Weighted cluster bounds for the attractive Hubbard model on the two-leg ladder at n = 5/6

Spin-½ electrons move on an infinite one-dimensional lattice with sites A and B in each cell. Each cell's bonds, with the far end's cell offset in brackets, are of two types:
  α (legs): A–A(1), B–B(1)
  β (rungs): A–B
Each site has three bonds.

  H = −Σ_bonds t T_ij + Σ_sites U d_i,

with T_ij = Σ_σ (c†_iσ c_jσ + h.c.), n_i = n_i↑ + n_i↓ and d_i = n_i↑ n_i↓. Here t = 1 and U = −6. There are n = 5/6 electrons per site, or 5/3 per cell, and e is the ground-state energy per site. How well do clusters of 2 to 8 sites, and stars, bound e from below?

Bounds are rounded outwards (lower ones down, upper ones up), and levels are rounded down unless marked “about”. Unless stated otherwise, gaps and percentages come from the printed numbers.

Single bonds. Sharing each site's terms equally among its bonds writes H − μ Σ n_i, with μ = −4.8, as a sum of two-site operators h.
  α, 2 per cell: h = −T_12 − 2(d_1 + d_2) + 1.6(n_1 + n_2). Its covalent and even ionic singlets form [[3.2, −2], [−2, 1.2]]. With N = 0 to 4 electrons the lowest levels are 0, 0.6, 2.2 − √5 ≥ −0.0361, 1.8 and 2.4.
  β, 1 per cell: the same h as α.
A cell has ⟨Σ n_i⟩ = 5/3, so e ≥ [2 × (−0.0361) − 0.0361 − 4.8 × 5/3]/2 ≥ −4.0542.

Stars. Give each site its own terms, with μ = −3, and half of each of its bonds. Its neighbours then enter through a single orbital 2, with hopping ½√(Σt²).
  Σt² = 3 × 1², so h = −√0.75 T_12 − 6 d_1 + 3 n_1, with lowest levels 0, 1.5 − √3 ≥ −0.2321, 1.5 − 0.5√21 ≥ −0.7913, 1.5 − √3 ≥ −0.2321 and 0 for N = 0 to 4.
So e ≥ [2 × (−0.7913) − 3 × 5/3]/2 = −3.2913.

Upper bounds come from trial states. Uncorrelated sites, filled at random so as to minimize just the on-site terms, have energy −2.5. A BCS state (on-site pair amplitudes up to 0.44) gives e ≤ −2.8144. Matrix-product states of bond dimension 16, 40 and 100 give e ≤ −2.9901, −3.0131 and −3.0160. A gap is the distance from a lower bound to −3.0160, relative to the energy −2.5 + 3.0160 = 0.5160 gained over the uncorrelated sites.

Anderson's clusters. Averaging a ground state over the lattice's symmetries keeps its energy and gives equivalent terms equal means. All sites are equivalent. So if a cluster operator h has the same total coefficient, for each type of term, as one cell of H − μ Σ n_i, then 2e − (5/3)μ = ⟨h⟩, which is at least the lowest level λ of h over all sectors of particle number and Sᶻ. Each bound has its own best μ, and a cluster's means refer to a mixture of the lowest states of h with the right density. The table gives the lower bound on e when each total is shared equally, and when the shares are optimized. Sites are named by position, so B1 is site B of cell 1.
row | sites | shape | bonds | largest sector | equal weights | optimized | gap | seconds
(a) | A0 B0 A1 | path | 1α 1β | 9 | −3.8578 | −3.6034 | 114% | <0.1
(b) | A0 B0 A1 B1 | 4-ring | 2α 2β | 36 | −3.4139 | −3.4139 | 77% | <0.1
(c) | A0 A1 B1 A2 | star | 2α 1β | 36 | −3.4691 | −3.2694 | 49% | <0.1
(d) | A0 B0 A1 B1 A2 | 4-ring, one dangling site | 3α 2β | 100 | −3.3265 | −3.1997 | 36% | 0.3
(e) | A0 B0 A1 B1 A2 B2 | two 4-rings | 4α 3β | 400 | −3.2069 | −3.1291 | 22% | 0.3
(f) | A0 B0 A1 B1 A2 B2 A3 | two 4-rings, one dangling site | 5α 3β | 1225 | −3.2070 | −3.0976 | 16% | 2
(g) | A0 B0 A1 B1 A2 B2 A3 B3 | three 4-rings | 6α 4β | 4900 | −3.1457 | −3.0656 | 9.6% | 4
Optimized, (e) with 6 sites beats every equal-weight row. At equal size, optimized (c) beats (b) despite having fewer bonds.

Number the sites as listed, from 1. Row (a) has bonds α 13, β 12. Its optimized weights, at μ = −3.53, round to
  h = −2 T_13 − T_12 − 9 d_1 + 0.19 d_2 − 3.19 d_3 + 5.18 n_1 − 0.2 n_2 + 2.08 n_3.
With 0, 1, 2, … electrons the lowest levels are about 0.00, −0.45, −1.320, −1.323, −1.334, 1.60, 2.12. The proved minimum gives e ≥ [−1.3338 − 3.53 × 5/3]/2 ≥ −3.6086. A separate certificate, not shown, has less rounded coefficients, and its own minimum over all particle numbers gives −3.6034.

Row (d) has bonds α 13 24 35, β 12 34. Its optimized weights, at μ = −3.18, round to
  h = −1.03 T_13 − 0.23 T_24 − 0.74 T_35 − 0.31 T_12 − 0.69 T_34 − 2.01 d_1 − 0.78 d_2 − 8.28 d_3 − 0.6 d_4 − 0.33 d_5 + 1.04 n_1 + 0.43 n_2 + 4.36 n_3 + 0.3 n_4 + 0.23 n_5.
The levels are about 0.00, −0.14, −1.00, −0.90, −1.099, −0.92, −1.103, −0.80, −0.83, 0.48, 0.72. The proved minimum gives e ≥ [−1.1034 − 3.18 × 5/3]/2 = −3.2017. A separate certificate with less rounded coefficients gives −3.1997.

Row (e) has bonds α 13 24 35 46, β 12 34 56. Its optimized weights, at μ = −3.31, round to
  h = −2(T_13 + T_24 + T_35 + T_46)/4 − 0.31(T_12 + T_56)/2 − 0.69 T_34 − 2.52(d_1 + d_2 + d_5 + d_6)/4 − 9.48(d_3 + d_4)/2 + 1.56(n_1 + n_2 + n_5 + n_6)/4 + 5.06(n_3 + n_4)/2.
The levels are about 0.00, −0.03, −0.63, −0.46, −0.741, −0.57, −0.742, −0.45, −0.46, 0.11, 0.07, 1.04, 1.24. The proved minimum gives e ≥ [−0.7420 − 3.31 × 5/3]/2 ≥ −3.1294. A separate certificate with less rounded coefficients gives −3.1291.

Row (g) has bonds α 13 24 35 46 57 68, β 12 34 56 78. In its certificate, at μ = −3.17, h is the sum over rows of the coefficient times the average of the operators.
operators | equal share | mean at equal shares (uncertified) | optimized coefficient, rounded
T_ij on α bonds, total −2:
  T_13, T_24, T_57, T_68 | 2/3 | 0.91 | −0.99
  T_35, T_46 | 1/3 | 0.84 | −1.01
T_ij on β bonds, total −1:
  T_12, T_78 | 1/2 | 0.53 | −0.11
  T_34, T_56 | 1/2 | 0.37 | −0.89
d_i, total −12:
  d_1, d_2, d_7, d_8 | 1/2 | 0.31 | −0.67
  d_3, d_4, d_5, d_6 | 1/2 | 0.37 | −11.33
n_i, total 6.34:
  n_1, n_2, n_7, n_8 | 1/2 | 0.75 | 0.37
  n_3, n_4, n_5, n_6 | 1/2 | 0.92 | 5.97
The levels are about 0.00, −0.06, −0.57, −0.59, −0.76, −0.72, −0.847, −0.78, −0.848, −0.76, −0.799, −0.61, −0.60, −0.22, −0.18, 0.58, 0.68. The proved minimum gives e ≥ [−0.8485 − 3.17 × 5/3]/2 ≥ −3.0660. A separate certificate with less rounded coefficients gives −3.0656. Equal weights let ⟨n_3⟩ exceed ⟨n_1⟩ by 0.17, and the optimum brings both to about 0.83.

Reweighting (g) gains 0.0801, or 62% of its gap at equal weights. By the unrounded bounds of separate runs, reweighting only T_ij gives 5% of that gain, only n_i gives 4% and only d_i gives 2%. Reweighting all but T_ij gives 16%, all but n_i gives 8% and all but d_i gives 12%.

The gap 0.0496 of (g) splits among the terms of H by the difference of their uncertified means:
term | coefficient per site | mean in the bound | in the best trial state | part of the gap
T_ij on α bonds | −1 | 0.7847 | 0.6372 | 0.148
T_ij on β bonds | −0.5 | 0.4935 | 0.5522 | −0.029
d_i | −6 | 0.3390 | 0.3505 | −0.069

Result: −3.0656 ≤ e ≤ −3.0160, a gap of 9.6%. The lower bound comes from the separate certificate for row (g). The best mean-field energy found, −2.8144, is too high by 0.2016 to 0.2512.